Elementary eigenfunctions of LiH³⁺ at E = −2/9

An electron in ℝ³ has H = −½Δ − 3/r_A − 1/r_B in atomic units, with A and B fixed R apart. In ξ = (r_A+r_B)/R and η = (r_B−r_A)/R, some eigenfunctions are an exponential times a polynomial. At which distances does that happen for axial angular momentum 1 and energy −2/9? Which levels are these, and what bounds follow at other R?

Bounds are rounded outwards (lower ones down, upper ones up). Slacks come from the printed bounds.

Put p = (1/3)R and ψ = (x+iy)f(ξ)g(η), with AB along z. Then 2r_Ar_B(H + 2/9) acts on fg as X + Y, where
X = −(ξ²−1)∂² − 4ξ∂ + p²(ξ²−1) − 12pξ and Y = −(1−η²)∂² + 4η∂ + p²(1−η²) − 6pη,
the last coefficients being R times the charges' sum 4 and difference 2. A solution needs Xf = αf and Yg = −αg. With s = ξ − 1, X acts as follows on the powers of s that multiply e^(−ps):
1 → −8p − 8ps,
s → −4 + (−4p − 4)s − 6ps²,
s² → −12s − 10s² − 4ps³,
s³ → −24s² + (4p − 18)s³ − 2ps⁴,
s⁴ → −40s³ + (8p − 28)s⁴.
So it keeps polynomials of degree 4. In w = −η − 1, −Y has the same form, and keeps those of degree 1:
1 → −2p − 2pw,
w → −4 + (2p − 4)w.

The leading minors of α minus the first tridiagonal matrix are
α + 8p,
α² + 12pα + 4α + 32p²,
α³ + 12pα² + 14α² + 32p²α + 48pα + 40α − 256p²,
α⁴ + 8pα³ + 32α³ − 16p²α² + 112pα² + 292α² − 128p³α − 1024p²α + 320pα + 720α − 2048p³ − 4608p²,
α⁵ + 60α⁴ − 80p²α³ + 1188α³ − 3328p²α² + 8896α² + 1024p⁴α − 39680p²α + 20160α + 16384p⁴ − 129024p².
The leading minors of α minus the second tridiagonal matrix are
α + 2p,
α² + 4α − 4p².
Eliminating α, the two determinants share a root, for p ≠ 0, exactly when 25p⁶ − 1854p⁴ + 32913p² − 13608 = 0. That has 3 positive roots. The zeros of f on ξ > 1 and of g on |η| < 1 then say which level it is, by Sturm's theorem, and it is named after its united-atom limit.

p ≈ 0.6508, R₀ in [1.9523, 1.9524], α ≈ −4.39: f ≈ (ξ+0.47)(ξ−2.78)(ξ−5.67)(ξ−10.16)e^(−pξ) has 3 nodes and g ≈ (η−0.30)e^(pη) has one node, so this is 6dπ.
p ≈ 5.317, R₀ in [15.95, 15.951], α ≈ 8.82: f ≈ (ξ+0.86)(ξ−1.11)(ξ−1.37)(ξ−1.85)e^(−pξ) has 3 nodes and g ≈ (η+1.21)e^(pη) has no node, so this is 5pπ.
p ≈ 6.743, R₀ in [20.229, 20.23], α ≈ −15.63: f ≈ (ξ+0.92)(ξ+0.72)(ξ−1.12)(ξ−1.44)e^(−pξ) has 2 nodes and g ≈ (η−0.86)e^(pη) has one node, so this is 5dπ.

By the virial theorem the product RE falls along a level as R grows. So (−2/9)R₀/R is a lower bound at every R < R₀, and an upper bound at every R > R₀. Here it is beside enclosures from long Laguerre and Legendre series with proved tails, the slack being its distance from their nearer end:
level | R | bound | enclosure | slack/(−E)
6dπ | 1.8 | E ≥ −0.2411 | [−0.2228, −0.2227] | 8.2%
6dπ | 2 | E ≤ −0.2169 | [−0.2221, −0.2220] | 2.3%
5pπ | 15 | E ≥ −0.2364 | [−0.2240, −0.2239] | 5.5%
5pπ | 17 | E ≤ −0.2084 | [−0.2205, −0.2204] | 5.4%
5dπ | 20 | E ≥ −0.2248 | [−0.2227, −0.2226] | 0.94%
5dπ | 21 | E ≤ −0.2140 | [−0.2210, −0.2209] | 3.1%